Weighted clusters for the spin-1 bilinear-biquadratic model on the pendant-spin sodalite net, J = (1, 1), b = −1

Spins 1 sit on the infinite sodalite net with one extra site hanging from every site. Its 3D cell has twelve sites (A1 to A6, B1 to B6), and A4(0,0,−1) is A4 shifted by (0,0,−1) cells. Each cell's 18 bonds form two symmetry classes:
class 1, J₁ = 1: A1–A2, A1–A3, A1–A4(0,0,−1), A1–A6(0,1,0), A2–A3(−1,0,0), A2–A4, A2–A5(0,1,0), A3–A5(0,0,−1), A3–A6, A4–A5, A4–A6(−1,0,0), A5–A6 (making a connected net)
class 2, J₂ = 1: A1–B1, A2–B2, A3–B4, A4–B3, A5–B5, A6–B6 (to the pendant sites, making dimers)
H = Σ J [Sᵢ·Sⱼ + b (Sᵢ·Sⱼ)²] counts each bond once, with b = −1 and ħ = 1. Bound the ground-state energy per site, e.

Bounds are rounded outwards (lower ones down, upper ones up). Unless stated otherwise, gaps and percentages come from the printed numbers.

Let c₁, c₂ be the means of ⟨S·S⟩ over each class and q₁, q₂ those of ⟨(S·S)²⟩ over each class. Then e = c₁ + 0.5 c₂ − q₁ − 0.5 q₂. One bond has S·S = −2, −1, 1 at total spin 0, 1, 2, with levels −6, −2, 0. Term by term, e ≥ −(3/2) × 6 = −9.0000.

Any state bounds e from above. These repeat a unit along the given cell vectors, perhaps with commuting or disjoint gates on top, so that interval arithmetic can evaluate them on the infinite lattice.
optimized unit | repeated by | e ≤
24 unentangled spins | (1,1,0) (1,0,1) (0,1,1) | −4.5 + 10⁻⁶
three 8-site clusters | (1,1,0) (1,0,1) (0,1,1) | −4.9468
three 8-site clusters joined by six 3-site gates | (1,1,0) (1,0,1) (0,1,1) | −5.0098

For Anderson's cluster bound, spread one cell's total couplings, 12 for c₁, 6 for c₂, −12 for q₁ and −6 for q₂, over the matching terms in a cluster, to make an operator W. Averaged over its symmetry copies, ⟨W⟩ = 12e in the ground state, so e ≥ λ/12 for its lowest eigenvalue λ. The weights can be tuned, and other terms added with weights that cancel over equivalent places, since neither changes that average. These are six of 25 clusters tried with tuned weights, each the best trade-off of bound and simplicity in its size range, except V, picked as a weaker contrast:
I, a class-2 bond with two of its four neighbours: A1, B1, A3, A4(0,0,−1)
II, A1 with four of its five neighbours: A1, A2, A3, A4(0,0,−1), B1
III, A1 with its five neighbours: A1, B1, A2, A3, A4(0,0,−1), A6(0,1,0)
IV, a class-1 bond with six of its eight neighbours: A1, A2, A5(0,1,0), A6(0,1,0), B1, B2, A3, A4(0,0,−1)
V, a class-1 square with four of its twelve neighbours: A1, A2, A5(0,1,0), A6(0,1,0), B1, B2, B5(0,1,0), B6(0,1,0)
VI, a class-1 bond with its eight neighbours: A1, A2, A5(0,1,0), A6(0,1,0), B1, B2, A3, A4, A3(−1,0,0), A4(0,0,−1)

The table has certified lower bounds on e, with the number of free weights in brackets. The gap is from a row's best bound to the best trial state's energy, relative to 3.0098, that state's depth below the infinite-temperature energy −2.
cluster | sites | bonds by class | equal weights | tuned weights | added pair terms | added four-site terms | gap | seconds
I | 4 | 2+1 | −5.7913 | none free | none free | none free | 26% | <0.1
II | 5 | 3+1 | −5.5003 | −5.5003 (2) | −5.5003 (4) | −5.5003 (5) | 16% | 0.1
III | 6 | 4+1 | −5.3714 | none free | none free | none free | 12% | 0.1
IV | 8 | 6+2 | −5.7148 | −5.3387 (10) | −5.2970 (26) | −5.2954 (75) | 9.5% | 20
V | 8 | 4+4 | −5.6325 | none free | none free | none free | 21% | 0.1
VI | 10 | 8+2 | −5.5552 | −5.3269 (6) | −5.2933 (14) | not run | 9.4% | 12
On VI, tuned weights close 42% of the gap from −5.5552 and added pair terms 6.2%. The 6 sites of III beat the 8 of V by 0.2611.

Number the sites of IV from 1 to 8. Each row's terms share its weight evenly.
for | terms | equal weight | mean in a ground state of that W | tuned weight
c₁ | 1–2 | 2 | −0.589 | 4.67
c₁ | 1–4 | 2 | −0.729 | 2.61
c₁ | 1–7, 1–8 | 4 | −1.065 | 4.9
c₁ | 2–3 | 2 | −0.710 | 0.39
c₁ | 3–4 | 2 | −1.783 | −0.57
c₂ | 1–5 | 3 | −1.473 | 6.63
c₂ | 2–6 | 3 | −1.831 | −0.63
q₁ | 1–2 | −2 | 1.779 | −2.41
q₁ | 1–4 | −2 | 1.915 | −2.97
q₁ | 1–7, 1–8 | −4 | 2.269 | −6.18
q₁ | 2–3 | −2 | 1.938 | −0.15
q₁ | 3–4 | −2 | 3.485 | −0.29
q₂ | 1–5 | −3 | 2.890 | −4.4
q₂ | 2–6 | −3 | 3.601 | −1.6
Equal weights let q₁ be 1.779 on 1–2 but 3.485 on the equivalent 3–4. Tuning gives these two terms the weights −2.4 and −0.29, and both means become 2.169 in a mixture of the tuned W's lowest states. For total Sᶻ = 0, 1, 2, 3, 4, W's lowest levels are −64.0632, −64.0632, −64.0632, −64.0579, −64.0579, and no other sector goes below the least of them. With these rounded weights, interval Cholesky factorization proves W ≥ −64.0633, so e ≥ −5.3387.

That optimum still tells apart operators that the lattice makes equivalent. Added terms equalize the sets (a), (b) and (c) in turn, each the best of up to four tried, using seven of the 16 further free weights.
set | added terms | mean just before its turn | weight
(a) | S·S on 1–3 | 0.804 | −0.9
(a) | S·S on 2–4 | 0.902 | −0.8
(a) | S·S on 7–8 | 0.986 | 1.7
(b) | S·S on 2–7, 2–8 | 0.903 | −3
(b) | S·S on 4–7, 4–8 | 0.941 | 3
(c) | S·S on 1–6 | 0.880 | −4
(c) | S·S on 2–5 | 0.894 | 0.1
(c) | S·S on 3–6 | 0.896 | −0.2
(c) | S·S on 4–5 | 0.912 | 1
(c) | S·S on 5–7, 5–8 | 0.913 | 3.1
The 14 earlier weights are now 2, 3.7, 7.7, −1.3, −0.1, 7, −1, −3.7, −2.6, −4.9, −0.8, 0, −3.7, −2.3. With this rounding, W ≥ −63.6343, so e ≥ −5.3029, a gain of 0.0358. With unrounded weights, the three steps bring 65%, 21% and 14% of the gain. The table's −5.2970 comes from a separate certificate, with all 26 free weights tuned to seven decimals.

The best lower bound is the table's entry for VI with added pair terms, whose certificate isn't printed. So −5.2933 ≤ e ≤ −5.0098, which is 0.5098 to 0.7933 below the unentangled state's −4.5. Diagonalizing 12 sites with periods (1,0,0) (0,1,0) (0,0,1) gives an uncertified −4.7280, which the upper bound rules out for the infinite lattice.
uncertified mean | optimum of cluster VI | best trial state | difference × coefficient in e
c₁ | −1.0434 | −0.9226 | 0.1208
c₂ | −1.4250 | −1.4215 | 0.0018
q₁ | 2.1731 | 2.0226 | 0.1505
q₂ | 2.7284 | 2.7077 | 0.0104
The last column adds up to 0.2835, which is cluster VI's gap.

Retuning cluster IV, without added terms, at other values of b gives these bounds, beside its uncertified means:
b | e ≥ | c₁ | c₂ | q₁ | q₂
−1.75 | −8.0439 | −0.96 | −1.47 | 2.17 | 2.92
−1.5 | −7.1388 | −0.98 | −1.47 | 2.17 | 2.90
−1.25 | −6.2367 | −1.00 | −1.47 | 2.17 | 2.87
−0.75 | −4.4458 | −1.05 | −1.46 | 2.17 | 2.78
−0.5 | −3.5604 | −1.07 | −1.45 | 2.16 | 2.72
0 | −1.8272 | −1.13 | −1.40 | 2.13 | 2.51
Used as a trial state at another b, the original ground state has energy e + (q₁ + 0.5 q₂)(b + 1), which can't be below that row's bound. Since e ≤ −5.0098, b = 0 gives q₁ + 0.5 q₂ ≥ (−1.8272 + 5.0098)/1 ≥ 3.182 and b = −1.75 gives q₁ + 0.5 q₂ ≤ (−8.0439 + 5.0098)/(−0.75) ≤ 4.046.